Two-mode Dicke model of 50 qubits with a direct dipole coupling

N = 50 qubits with Pauli matrices X, Y, Z couple to two untruncated modes through q = a + a†, q′ = b + b† and y = ΣXᵢ/√N. In units of a's quantum,
H = a†a + 2.25b†b + ΣZᵢ + 0.5qy + 0.25q′y + 0.25y².
Enclose the ground energy E over all spin sectors, and ⟨q²⟩.

Bounds are rounded outwards (lower ones down, upper ones up), and product states' energies are rounded up. Gaps come from the printed numbers.

With |A|² = A†A, a†a = |a − a†|²/4 + q²/4 − 1/2, so the commuting coordinates x = (q, q′, y) have the potential xᵀKx/4, with K = [1, 0, 1; 0, 2.25, 0.5; 1, 0.5, 1]. The qubits' splitting is Δ = 2. If their total spin were an oscillator (Holstein–Primakoff), the squared frequencies would be the eigenvalues of diag(1, 2.25, 2)(K + diag(0, 0, 2)), so z³ − 12.0625z² + 38.3125z − 19.125 = 0 and z ≈ 0.611, 4.51, 6.94. The unrounded roots estimate E as (Σ√z − 5.25)/2 − 50 ≈ −49.854964. A product state with ⟨X⟩ = 0, and each mode in its best Gaussian state, gives E ≤ −49.750000. Ritz's method on 19065 permutation-symmetric states about it gives E ≤ −49.854941, a gain of C ≈ 0.105.

From below, subtract |A|²/4 for one operator A on each mode and each qubit, as if the ground state were a Gaussian in x.
For a: A = (a − a†) + 0.901q − 0.021q′ + 0.305y. Its commutator leaves (0.901 − 1)/2 = −0.0495.
For b: A = 1.5(b − b†) − 0.031q + 1.491q′ + 0.164y. Its commutator leaves (2.2365 − 2.25)/2 = −0.00675.
For a qubit: A = −icY + 1.41(X − y/√50) + (0.431q + 0.154q′ + 1.693y)/√50. Its own X has the weight 1.41 + (1.693 − 1.41)/50 = 1.41566, so c = 2/1.41566 ≈ 1.412768603 makes the commutator supply Z. In the sum over the group, Σ(X − y/√N)² = N − y² and its cross terms cancel, so the group costs 50(c² + 1.41²)/4 ≤ 49.80019.
Let W's rows be the linear forms in x that end each A. What is left of K is
K + diag(0, 0, 1.41²) − WᵀW = [0.001477, −0.001232, 0.000596; −0.001232, 0.002762, 0.001159; 0.000596, 0.001159, 0.00193].
That is positive semidefinite, with the nonzero pivots 0.0015, 0.0017, 1.1e-4, so E ≥ −0.0495 − 0.00675 − 49.80019 = −49.85644.

With more digits, and with parts of W left out:
restriction | lower bound | gap/C | time
no x in the modes' A (adiabatic) | −51.400 | 15 | 10 ms
W diagonal | −50.617 | 7.3 | 9 ms
no q or q′ in the qubits' A | −50.029 | 1.7 | 10 ms
no y in the modes' A | −49.892 | 0.35 | 10 ms
no restriction | −49.855018 | 7.3e-4 | 9 ms
The oscillator estimate lies inside the enclosure.

Re-optimized squares give H + 0.01q² ≥ −49.843026 and H − 0.01q² ≥ −49.867382. Subtracting E ≤ −49.854941 and dividing shows 1.1915 ≤ ⟨q²⟩ ≤ 1.2441 in the ground state, where a's vacuum has 1.

With one thing changed, and C taken afresh in each row:
change | product state's ⟨X⟩ | its energy | oscillator estimate | E | gap/C
mode–qubit couplings × 0.25 | 0 | −49.750000 | −49.779663 | [−49.779358, −49.779347] | 3.7e-4
× 0.5 | 0 | −49.750000 | −49.793271 | [−49.793030, −49.793013] | 4.0e-4
× 0.75 | 0 | −49.750000 | −49.817398 | [−49.817271, −49.817238] | 4.9e-4
× 1.5 | 0 | −49.7500 | −50.0134 | [−50.0141, −50.0127] | 0.0053
× 2 | 0.817 | −57.487 | unstable | [−57.837, −57.585] | 2.6
each N × 4 | 0 | −199.750000 | −199.854964 | [−199.854979, −199.854958] | 2.0e-4
each N × 20 | 0 | −999.750000 | −999.854964 | [−999.854975, −999.854962] | 1.2e-4